Is there a gap in a chain of 3 species with biased exchange?

Each site of an infinite chain has the states |0⟩, |1⟩, |2⟩, and H = Σhᵢ, where hᵢ acts on 2 consecutive sites as P₁ + P₂, with orthogonal projectors on
P₁: 2|01⟩ − 3|10⟩
P₂: 3|12⟩ − |21⟩
Bound Δ, the infimum of the positive spectrum over all finite defects and domain walls between zero-energy states.

All bounds are rounded outwards (lower ones down, upper ones up). The percentage after “at least” comes from the printed bounds, and is rounded down.

The moves conserve the counts N(1) and N(2). Up to period 3, the repeating patterns on which no term acts are 0, 1, 2, 02, 002 and 022.

Upper bounds. H maps a finite defect in such patterns only to other shapes and positions of it, and any positive level among these is at least Δ (z is the Bloch phase per step, tried at ±1). A search of hundreds of defects for low levels gave these examples:
- …111 2 111… only hops, in steps of 1. On it 10H = 10 − 3z − 3z⁻¹. At z = 1 this is 2/5.
- …0202 1 0202… and …2020 1 2020… form a closed class, which travels in steps of 2. On it 130H = [[103,−39−60z⁻¹], [−39−60z,157]]. At z = 1 the lowest level is (130 − 9√130)/130 ≤ 0.2107.
- …000 1 000… only hops, in steps of 1. On it 13H = 13 − 6z − 6z⁻¹. At z = 1 this is 1/13.

On 3 sites, h₁+h₂ splits the strings on which it acts into connected classes:
001 010 100 (and 1 more with this spectrum): [[4,−6,0], [−6,13,−6], [0,−6,9]]/13, eigenvalues 0, 7/13, 19/13
012 021 102: [[157,−39,−60], [−39,13,0], [−60,0,90]]/130, characteristic polynomial x(65x² − 130x + 47), eigenvalues 0, (65 − 3√130)/65, (65 + 3√130)/65
112 121 211 (and 1 more with this spectrum): [[9,−3,0], [−3,10,−3], [0,−3,1]]/10, eigenvalues 0, 7/10, 13/10
120 201 210: [[117,0,−39], [0,40,−60], [−39,−60,103]]/130, characteristic polynomial x(130x² − 260x + 121), eigenvalues 0, 0.737, 1.26

On 4 sites, h₁+h₂+h₃ has these lowest classes:
0001 0010 0100 1000 (and 1 more with this spectrum): [[4,−6,0,0], [−6,13,−6,0], [0,−6,13,−6], [0,0,−6,9]]/13, characteristic polynomial x(x − 1)(169x² − 338x + 97), eigenvalues 0, (13 − 6√2)/13, 1, (13 + 6√2)/13
0011 0101 0110 1001 1010 1100: [[4,−6,0,0,0,0], [−6,17,−6,−6,0,0], [0,−6,13,0,−6,0], [0,−6,0,13,−6,0], [0,0,−6,−6,22,−6], [0,0,0,0,−6,9]]/13, characteristic polynomial x(x − 1)(169x² − 338x + 97)(169x² − 507x + 266), eigenvalues 0, (13 − 6√2)/13, (39 − √457)/26, 1, (13 + 6√2)/13, …
0012 0021 0102 1002: [[157,−39,−60,0], [−39,13,0,0], [−60,0,130,−60], [0,0,−60,90]]/130, characteristic polynomial x(x − 1)(845x² − 1690x + 431), eigenvalues 0, (65 − 3√230)/65, 1, (65 + 3√230)/65

Lower bounds. Let εₘ be the least nonzero level of m consecutive terms with open ends. Terms more than 1 apart commute, so their products are ≥ 0, and ‖h‖ ≤ 1. Squaring the block and adding its translates, as Knabe did, then gives Δ ≥ (mεₘ − 1)/(m − 1), which no length below makes positive. Gosset and Mozgunov's weights j(m + 1 − j) on the terms give (ε₇ − 1/12) at m = 7. A semidefinite program also finds a γ for which H² − γH splits into positive m-term pieces and positive distant products, so Δ ≥ γ.
m | largest matrix | εₘ ≥ | in the class of | Gosset–Mozgunov | unknowns in the program | γ | seconds
2 | 3 | 0.4737 | 012 | none | 2 | 0.0769230 | 0.03
3 | 6 | 0.3000 | 0012 | none | – | not run | 0.01
4 | 10 | 0.2218 | 00012 | 0.0259 | – | not run | 0.03
5 | 20 | 0.1793 | 000012 | 0.0398 | – | not run | 0.05
6 | 35 | 0.1535 | 0000012 | 0.0480 | – | not run | 0.1
7 | 70 | 0.1365 | 00000012 | 0.0531 | – | not run | 0.4

A short certificate, checked exactly, is M = {h₁,h₂} + ΣᵢΣ_P aᵢ(P) Pᵢ ≥ 0, where h = ΣP:
projector | a₁, a₂ | 1 − Σa
P₁ | 6/13, 6/13 | 1/13
P₂ | 1/4, 35/52 | 1/13
The anticommutators have total weight 1 at distance 1, as in H², and farther terms commute and have products ≥ 0. So the translates of M add up to at most H² − (1/13)H, and Δ ≥ 1/13. On each class of connected states on which a term acts, M is
001 010 100 (and 1 more with this spectrum): [[24,−60,36], [−60,150,−90], [36,−90,54]]/169, eigenvalues 0 (×2), 228/169
012 021 102: [[8799,−1989,−4248], [−1989,455,936], [−4248,936,2160]]/6760, eigenvalues 0, 0.0146, 1.67
112 121 211 (and 1 more with this spectrum): [[1575,−1227,234], [−1227,1228,−273], [234,−273,65]]/2600, eigenvalues 0, 0.0689, 1.03
120 201 210: [[1521,936,−1911], [936,960,−1752], [−1911,−1752,3265]]/6760, characteristic polynomial x(16900x² − 14365x + 726), eigenvalues 0, 0.0540, 0.796

The certificate meets the last defect's level, so Δ = 1/13 exactly. The level ε₇ exceeds Δ by at least 77%.